The anatomy of a DQG certificate for HNO⁻, (11e, 8o)

The model geometry is Cs, with these bond lengths in Å: N–O 1.30; N–H 1.09. Angle: H–N–O 107°. H is the Coulomb Hamiltonian of 11 electrons in the 8 natural orbitals of a ²A″ CASSCF/cc-pVDZ solution, with 3 inner orbitals (3 a′) kept full. This finite model is defined by its integrals in double precision, and its lower bounds say nothing about the continuum.

Orbitals (Cs labels; main atomic weights):
1 (a′): σ(N–O, N–H); N 2s 61%, O 2p 18%
2 (a′): on O; O 2p 81%, N 2s 14%
3 (a″): π(N–O); O 2p 59%, N 2p 41%
4 (a′): σ(N–H); N 2p 55%, H 1s 39%
5 (a′): σ(N–O); O 2p 51%, N 2p 40%
6 (a″): π*(N–O); N 2p 58%, O 2p 40%
7 (a′): σ*(N–O, N–H); N 2p 29%, H 1s 26%, O 2p 21%
8 (a′): σ*(N–O, N–H); N 2p 51%, H 1s 22%

The determinant Φ with occupations |22222100⟩ and unpaired spins up lies at −129.7539 hartree. E is H's lowest doublet eigenvalue, in millihartree (mEh) from there, and −E will be called the correlation energy. Which spin and symmetry blocks of the D, Q and G conditions carry the lower bound, and which squares hold its slack?

Energy bounds are rounded outwards (lower ones down, upper ones up). The gaps and percentages that follow come from the printed numbers, except the channels' shares in Φ and Ψ, which are rounded to add up to 100%.

⟨H⟩ is linear in the one- and two-electron density matrices (the moments), so its minimum under conditions that every state obeys is a lower bound, here certified in interval arithmetic. The minimizing moments are called the optimum. With annihilators a, occupations n = a†a and their total N, ⟨B†B⟩ ≥ 0 for any linear combination B of monomials aa (D), a†a† (Q) or a†a (G). For aaa (T1) or a†aa (T2), the three-electron terms cancel in ⟨B†B + BB†⟩ ≥ 0. T2′ is ⟨B†B + CC†⟩ ≥ 0, where C is of type a†aa and B adds single annihilators to it. The moments are averaged over the doublet (Φ's and Ψ's below, too), and obey the sum rules ⟨S²⟩ = 3/4 and ⟨X(N − 11)⟩ = 0 for X = 1 or a†a. So the 11 electrons form 35/2 singlet and 75/2 triplet pairs, and the 5 holes 4 and 6. The singlet operators are P(p,q) = (a_p↑a_q↓ + a_q↑a_p↓)/√2, P(p,p) = a_p↑a_p↓ and C(p,q) = (a†_p↑a_q↑ + a†_p↓a_q↓)/√2, and the triplets are represented by R(p,q) = a_p↑a_q↑ and M(p,q) = a†_p↑a_q↓. Each condition thus splits into a singlet and a triplet channel, which are matrices with a row for each operator.

Full CI (492 ²A″ functions) gives a state Ψ with the leading weights |22222100⟩ 0.951, |22121201⟩ 0.0077, |22121210⟩ 0.0065, |22202120⟩ 0.0053, |22202111⟩ 0.0042, |22211111⟩ 0.0032 and occupations 1.997, 1.992, 1.979, 1.970, 1.963, 1.020, 0.041, 0.038. Ψ proves E ≤ −85.409 and is numerically exact, so a lower bound's gap to that is its own slack. DQG gives E ≥ −96.96 in 0.4 s, a gap of 11.551 mEh, or 14% of the correlation energy.

The multipliers found write H − L = Σ w B†B, with L the bound and w ≥ 0 in mEh, up to the sum rules and the spin average. So in Φ the squares add up to −L = 96.96 mEh. These are the largest, with the leading terms of each normalized B (all such details are uncertified).
block | terms of B that annihilate Φ | its other terms | w | ⟨B†B⟩ in Φ | product
G singlet A′ | 0.51 C(5,8) − 0.48 C(5,7) − 0.35 C(3,6) + … | −0.20 C(4,4) − 0.16 C(6,3) + 0.14 C(5,5) + 0.12 C(2,2) − 0.10 C(1,1) + … | 1623 | 0.029 | 47.1
G triplet A′ | 0.49 M(1,7) − 0.48 M(4,7) + 0.41 M(5,8) + … | 0.07 M(7,4) − 0.05 M(8,5) + 0.04 M(8,4) + 0.04 M(6,6) + 0.04 M(6,3) + … | 917 | 0.011 | 10.1
G singlet A′ | 0.45 C(4,7) + 0.42 C(4,8) − 0.40 C(7,8) + … | −0.27 C(4,4) + 0.20 C(5,5) + 0.07 C(7,4) + 0.06 C(6,3) − 0.06 C(8,5) + … | 677 | 0.013 | 8.80
Q singlet A′ | 0.70 P†(1,1) + 0.30 P†(2,2) + 0.28 P†(5,5) + … | 0.08 P†(8,8) + 0.05 P†(7,7) | 579 | 0.0095 | 5.50
That is 74% of the sum.

In Ψ they add up to the gap, and the bound would be exact if every B annihilated Ψ. These are the largest there.
block | terms of B that annihilate Φ | its other terms | w | ⟨B†B⟩ in Ψ | product
G singlet A′ | 0.51 C(5,8) − 0.48 C(5,7) − 0.35 C(3,6) + … | −0.20 C(4,4) − 0.16 C(6,3) + 0.14 C(5,5) + 0.12 C(2,2) − 0.10 C(1,1) + … | 1623 | 0.00090 | 1.46
G singlet A′ | 0.45 C(4,7) + 0.42 C(4,8) − 0.40 C(7,8) + … | −0.27 C(4,4) + 0.20 C(5,5) + 0.07 C(7,4) + 0.06 C(6,3) − 0.06 C(8,5) + … | 677 | 0.0012 | 0.812
G triplet A′ | 0.49 M(1,7) − 0.48 M(4,7) + 0.41 M(5,8) + … | 0.07 M(7,4) − 0.05 M(8,5) + 0.04 M(8,4) + 0.04 M(6,6) + 0.04 M(6,3) + … | 917 | 0.00079 | 0.724
Q singlet A′ | 0.70 P†(1,1) + 0.30 P†(2,2) + 0.28 P†(5,5) + … | 0.08 P†(8,8) + 0.05 P†(7,7) | 579 | 0.00096 | 0.556
That is 31% of the sum.

Each channel's share of those two sums, over all its squares before rounding, and the bound without it:
channel | rows | in Φ | in Ψ | E ≥ without it | factor on the gap
D singlet | 36 | 3% | 3% | −98.48 | ×1.13
D triplet | 28 | < 1% | < 1% | −96.96 | ×1.00
Q singlet | 36 | 14% | 21% | −136.0 | ×4.38
Q triplet | 28 | 1% | 10% | −101.32 | ×1.38
G singlet | 64 | 62% | 43% | −352 | ×23.1
G triplet | 64 | 20% | 23% | −105.9 | ×1.77

Without the G singlet, the optimum violates G, for example on orbitals 7, 8 [σ*(N–O, N–H)]. Take B₁ = a†₈↑a₇↑ and B₂ = a†₈↓a₇↓.
rounded mean of | Ψ | optimum
B₁†B₁ = n₇↑(1−n₈↑) = n₇↑ − n₇↑n₈↑ | 0.019 | 0.000
B₂†B₂ = n₇↓(1−n₈↓) = n₇↓ − n₇↓n₈↓ | 0.019 | 0.000
B₁†B₂ = a†₇↑a₈↑a†₈↓a₇↓ = −a†₇↑a†₈↓a₈↑a₇↓ | 0.005 | −0.029
In the last column B₁ has a mean square of about zero, which by Cauchy–Schwarz leaves no room for such a cross term. For B = B₁ + B₂, ⟨B†B⟩ = 0.000 + 0.000 − 2×0.029 = −0.058, against 0.048 in Ψ.

Without the Q singlet, the optimum violates Q, for example on orbitals 3 [π(N–O)] and 6 [π*(N–O)]. Take B₁ = a†₃↑a†₃↓ and B₂ = a†₆↑a†₆↓.
rounded mean of | Ψ | optimum
B₁†B₁ = (1−n₃↑)(1−n₃↓) = 1 − n₃↑ − n₃↓ + n₃↑n₃↓ | 0.000 | −0.009
B₂†B₂ = (1−n₆↑)(1−n₆↓) = 1 − n₆↑ − n₆↓ + n₆↑n₆↓ | 0.000 | −0.030
B₁†B₂ = a₃↓a₃↑a†₆↑a†₆↓ = a†₆↑a†₆↓a₃↓a₃↑ | 0.000 | −0.111
The last column's −0.030 for B₂ is already impossible, and the cross term makes it worse. For B = B₁ + B₂, ⟨B†B⟩ = −0.009 − 0.030 − 2×0.111 = −0.261, against 0.000 in Ψ.

Without the G triplet, the optimum violates G, for example on orbital 8 [σ*(N–O, N–H)]. For B = a†₈↑a₈↓, B†B = (1−n₈↑)n₈↓ = n₈↓ − n₈↑n₈↓ has the mean 0.011 in Ψ, but −0.005 in that optimum.

Without the Q triplet, the optimum violates Q, for example on orbitals 3 [π(N–O)] and 6 [π*(N–O)]. For B = a†₃↑a†₆↑, B†B = (1−n₃↑)(1−n₆↑) = 1 − n₃↑ − n₆↑ + n₃↑n₆↑ has the rounded mean 0.000 in Ψ, but −0.004 in that optimum.

Without the D singlet, the optimum violates D, for example on orbitals 6 [π*(N–O)] and 8 [σ*(N–O, N–H)]. Take B₁ = a₆↓a₆↑ and B₂ = a₈↓a₈↑.
rounded mean of | Ψ | optimum
B₁†B₁ = n₆↑n₆↓ | 0.020 | 0.040
B₂†B₂ = n₈↑n₈↓ | 0.008 | 0.012
B₁†B₂ = a†₆↑a†₆↓a₈↓a₈↑ | 0.000 | −0.028
In the last column the cross term's size exceeds the Cauchy–Schwarz limit √(0.040×0.012) = 0.022. For B = B₁ + 2B₂, ⟨B†B⟩ = 0.040 + 4×0.012 − 4×0.028 = −0.024, against 0.052 in Ψ.

Dropping a single symmetry block of G gives these lower bounds, and factors on the gap.
symmetry | rows | singlet | triplet
A′ | 40 | −349 (×22.8) | −105.9 (×1.77)
A″ | 24 | −98.55 (×1.14) | −97.08 (×1.01)

Adding three-index channels to DQG, one at a time:
added | rows | E ≥ | gap closed | seconds
T1 doublet | 168 | −94.24 | 24% | 0.5
T1 quartet | 56 | −96.42 | 4.7% | 0.3
T2′ doublet | 520 | −86.095 | 94% | 3.5
T2′ quartet | 224 | −91.70 | 46% | 0.8
all four | 968 | −86.091 | 94% | 6.0